A renormalized lower bound for the spin-1 XXZ chain with rhombic anisotropy

Each site n ∈ ℤ has a spin Sₙ of length 1 (ħ = 1), and

H = Σₙ [SˣₙSˣₙ₊₁ + SʸₙSʸₙ₊₁ + 1.5 SᶻₙSᶻₙ₊₁ − 0.5 [(Sˣₙ)² − (Sʸₙ)²]].

Bound the ground-state energy per site, e, by consistent marginals that a matrix-product tensor compresses.

Bounds are rounded outwards (lower ones down, upper ones up). Gaps come from the printed numbers.

Turning every second spin by π about y makes the summand −SˣₙSˣₙ₊₁ + SʸₙSʸₙ₊₁ − 1.5 SᶻₙSᶻₙ₊₁ − 0.5 (Sˣₙ)² + 0.5 (Sʸₙ)², and all below is in that frame. Take the matrix-product state with A(+) = [[10, 0], [0, 1]], A(0) = [[0, 5], [5, 0]] and A(−) = [[1, 0], [0, 4]]. On the entries 11, 12, 22 of a symmetric M, its transfer map M → ΣAMAᵀ is [[101, 0, 25], [0, 39, 0], [25, 0, 17]], with leading eigenvalue 59 + √2389 ≈ 107.88. Contracting with the fixed point [[0.784, 0], [0, 0.216]] (shown rounded) on both sides gives ⟨SˣₙSˣₙ₊₁⟩ = 0.30586, ⟨SʸₙSʸₙ₊₁⟩ = −0.19279, ⟨SᶻₙSᶻₙ₊₁⟩ = 0.78430, ⟨(Sˣₙ)²⟩ = 0.64805 and ⟨(Sʸₙ)²⟩ = 0.47048, so e ≤ −1.7638. Bond dimension χ = 48 gives e ≤ −1.78219. The best product state found has −1.54167, which puts the correlation energy at about 0.24052. Gaps to −1.78219, in brackets below, are fractions of that.

Minimizing the energy over density matrices of a window whose left and right marginals agree gives e ≥ −2.399 on 2 sites (256%), −1.918 on 3 (56%), −1.866 on 4 (35%) and −1.822 on 5 (17%), the last in 1 s.

Beyond four sites, keep only ω = (1⊗W⊗1)ρ(1⊗W⊗1)ᵀ, of side 9χ², where W sends the inner spins to the product of their matrices: ++ → [[100, 0], [0, 1]], +0 → [[0, 50], [5, 0]], +− → [[10, 0], [0, 4]], 0+ → [[0, 5], [50, 0]], 00 → [[25, 0], [0, 25]], 0− → [[0, 20], [5, 0]], −+ → [[10, 0], [0, 4]], −0 → [[0, 5], [20, 0]], −− → [[1, 0], [0, 16]], and so on. If R and L multiply in one more spin's matrix on the right and on the left, the next length's ω′ ⪰ 0 has tr_right ω′ = (1⊗R)ω(1⊗R)ᵀ and tr_left ω′ = (L⊗1)ω(L⊗1)ᵀ. The state is also averaged over the rotation by π about z and the rotation by π about x, which the four-site ρ must respect. The true state meets all these conditions whatever the tensor, so each entry below is a lower bound on e. A column ends when it stalls, closes the gap or grows costly.

sites | side of ρ | the tensor above | a χ = 3 tensor with energy −1.7791
6 | 729 | −1.809 (11%), 0.2 s | −1.808 (11%), 2 s
8 | 6561 | −1.800 (7.4%), 0.3 s | −1.794 (4.9%), 4 s
12 | 3¹² | −1.797 (6.2%), 0.7 s | −1.7874 (2.2%), 9 s
16 | 3¹⁶ | −1.797 (6.2%), 0.8 s | −1.7867 (1.9%), 12 s
24 | 3²⁴ | not run | −1.7866 (1.8%), 22 s

Compression leaves a gap of 0.00441 at best in this table, 9.0 times smaller than the 0.03981 of five full sites. A random χ = 2 tensor gives −1.814 (13%) on 12 sites. Altogether −1.7866 ≤ e ≤ −1.78219. The lower bound comes from the table's entry for 24 sites and χ = 3, and the upper from the state with χ = 48, by separate certificates that are not printed.

uncertified mean, in the turned frame | optimum on 24 sites, χ = 3 | a trial state of large χ
SˣₙSˣₙ₊₁ | 0.3392 | 0.3181
SʸₙSʸₙ₊₁ | −0.2144 | −0.2027
SᶻₙSᶻₙ₊₁ | 0.7599 | 0.7793
(Sˣₙ)² | 0.6591 | 0.6524
(Sʸₙ)² | 0.4729 | 0.4675